Testing twelve moments of five fermion modes

The c are fermion operators, and n = c†c. Does any state have these means?
  (a) ⟨n₁⟩ = 0.76, ⟨n₂⟩ = 0.12, ⟨n₃⟩ = 0.2, ⟨n₄⟩ = 0.44, ⟨n₅⟩ = 0.68, ⟨n₁n₅⟩ = 0.64, ⟨n₂n₅⟩ = 0.04, ⟨n₃n₄⟩ = 0.16, ⟨c†₁c₂⟩ = 0.2, ⟨n₅c†₁c₂⟩ = 0.16, ⟨c†₁c†₅c₄c₃⟩ = −0.32, ⟨c†₂c†₅c₄c₃⟩ = −0.08
  (b) ⟨n₁⟩ = 0.34, ⟨n₂⟩ = 0.64, ⟨n₃⟩ = 0.4, ⟨n₄⟩ = 0.8, ⟨n₅⟩ = 0.72, ⟨n₁n₅⟩ = 0.2, ⟨n₂n₅⟩ = 0.4, ⟨n₃n₄⟩ = 0.24, ⟨c†₁c₂⟩ = −0.2, ⟨n₅c†₁c₂⟩ = −0.24, ⟨c†₁c†₅c₄c₃⟩ = 0.06, ⟨c†₂c†₅c₄c₃⟩ = 0.04
  (c) ⟨n₁⟩ = 0.7, ⟨n₂⟩ = 0.55, ⟨n₃⟩ = 0.5, ⟨n₄⟩ = 0.75, ⟨n₅⟩ = 0.5, ⟨n₁n₅⟩ = 0.25, ⟨n₂n₅⟩ = 0.25, ⟨n₃n₄⟩ = 0.45, ⟨c†₁c₂⟩ = 0.15, ⟨n₅c†₁c₂⟩ = 0.05, ⟨c†₁c†₅c₄c₃⟩ = −0.1, ⟨c†₂c†₅c₄c₃⟩ = 0.2
  (d) ⟨n₁⟩ = 0.64, ⟨n₂⟩ = 0.7, ⟨n₃⟩ = 0.34, ⟨n₄⟩ = 0.62, ⟨n₅⟩ = 0.7, ⟨n₁n₅⟩ = 0.44, ⟨n₂n₅⟩ = 0.5, ⟨n₃n₄⟩ = 0.1, ⟨c†₁c₂⟩ = 0.02, ⟨n₅c†₁c₂⟩ = 0.02, ⟨c†₁c†₅c₄c₃⟩ = −0.1, ⟨c†₂c†₅c₄c₃⟩ = 0.1

(a) For A = x₁·c†₁c†₅ + x₂·c†₂c†₅ + x₃·c†₃c†₄ with real x, every state has ⟨A†A⟩ = xᵀMx ≥ 0 (the Q condition). Here Mᵢⱼ is the real part of ⟨Oᵢ†Oⱼ⟩, for the operators O in A. The given means are real, so the adjoint of each operator has the same mean:
  M₁₁ = 1 − ⟨n₁⟩ − ⟨n₅⟩ + ⟨n₁n₅⟩; M₁₂ = −⟨c†₁c₂⟩ + ⟨n₅c†₁c₂⟩; M₁₃ = ⟨c†₁c†₅c₄c₃⟩
  M₂₂ = 1 − ⟨n₂⟩ − ⟨n₅⟩ + ⟨n₂n₅⟩; M₂₃ = ⟨c†₂c†₅c₄c₃⟩
  M₃₃ = 1 − ⟨n₃⟩ − ⟨n₄⟩ + ⟨n₃n₄⟩
With the given numbers, M = [[0.2, −0.04, −0.32], [−0.04, 0.24, −0.08], [−0.32, −0.08, 0.52]]. No principal 2 × 2 minor is negative. Completing squares,
  25xᵀMx = (1/5)(5x₁ − x₂ − 8x₃)² + (1/5)(−18x₂ + x₃)² − 59x₂².

The squared forms are independent, so a negative coefficient makes xᵀMx negative for some x, and no state has these means. For example, A = 2c†₁c†₅ + c†₂c†₅ + c†₃c†₄ demands 6 − 4⟨n₁⟩ − ⟨n₂⟩ − ⟨n₃⟩ − ⟨n₄⟩ − 5⟨n₅⟩ − 4⟨c†₁c₂⟩ + 4⟨n₁n₅⟩ + ⟨n₂n₅⟩ + ⟨n₃n₄⟩ + 4⟨n₅c†₁c₂⟩ + 4⟨c†₁c†₅c₄c₃⟩ + 2⟨c†₂c†₅c₄c₃⟩ ≥ 0, but 6 − 4·0.76 − 0.12 − 0.2 − 0.44 − 5·0.68 − 4·0.2 + 4·0.64 + 0.04 + 0.16 + 4·0.16 + 4·(−0.32) + 2·(−0.08) = −0.04.

(b) With the given numbers, M = [[0.14, −0.04, 0.06], [−0.04, 0.04, 0.04], [0.06, 0.04, 0.04]]. Completing squares,
  50xᵀMx = 2(−x₁ + x₂ + x₃)² + 5(x₁ + x₃)² − 5x₃².

No state has these means: A = c†₁c†₅ + c†₂c†₅ − c†₃c†₄ demands 3 − ⟨n₁⟩ − ⟨n₂⟩ − ⟨n₃⟩ − ⟨n₄⟩ − 2⟨n₅⟩ − 2⟨c†₁c₂⟩ + ⟨n₁n₅⟩ + ⟨n₂n₅⟩ + ⟨n₃n₄⟩ + 2⟨n₅c†₁c₂⟩ − 2⟨c†₁c†₅c₄c₃⟩ − 2⟨c†₂c†₅c₄c₃⟩ ≥ 0, but 3 − 0.34 − 0.64 − 0.4 − 0.8 − 2·0.72 − 2·(−0.2) + 0.2 + 0.4 + 0.24 + 2·(−0.24) − 2·0.06 − 2·0.04 = −0.06.

(c) With the given numbers, M = [[0.05, −0.1, −0.1], [−0.1, 0.2, 0.2], [−0.1, 0.2, 0.2]]. Completing squares,
  20xᵀMx = (x₁ − 2x₂ − 2x₃)².

No square has a negative coefficient, which proves nothing by itself. But the means are those of −|11100⟩ + 2|11010⟩ + 2|11001⟩ + 2|10110⟩ − |10011⟩ + |01110⟩ − |01011⟩ − 2|00111⟩ (created in the order of the modes), of squared norm 20.

(d) With the given numbers, M = [[0.1, 0, −0.1], [0, 0.1, 0.1], [−0.1, 0.1, 0.14]]. Completing squares,
  50xᵀMx = 5(x₁ − x₃)² + 5(x₂ + x₃)² − 3x₃².

No state has these means: A = c†₁c†₅ − c†₂c†₅ + c†₃c†₄ demands 3 − ⟨n₁⟩ − ⟨n₂⟩ − ⟨n₃⟩ − ⟨n₄⟩ − 2⟨n₅⟩ + 2⟨c†₁c₂⟩ + ⟨n₁n₅⟩ + ⟨n₂n₅⟩ + ⟨n₃n₄⟩ − 2⟨n₅c†₁c₂⟩ + 2⟨c†₁c†₅c₄c₃⟩ − 2⟨c†₂c†₅c₄c₃⟩ ≥ 0, but 3 − 0.64 − 0.7 − 0.34 − 0.62 − 2·0.7 + 2·0.02 + 0.44 + 0.5 + 0.1 − 2·0.02 + 2·(−0.1) − 2·0.1 = −0.06.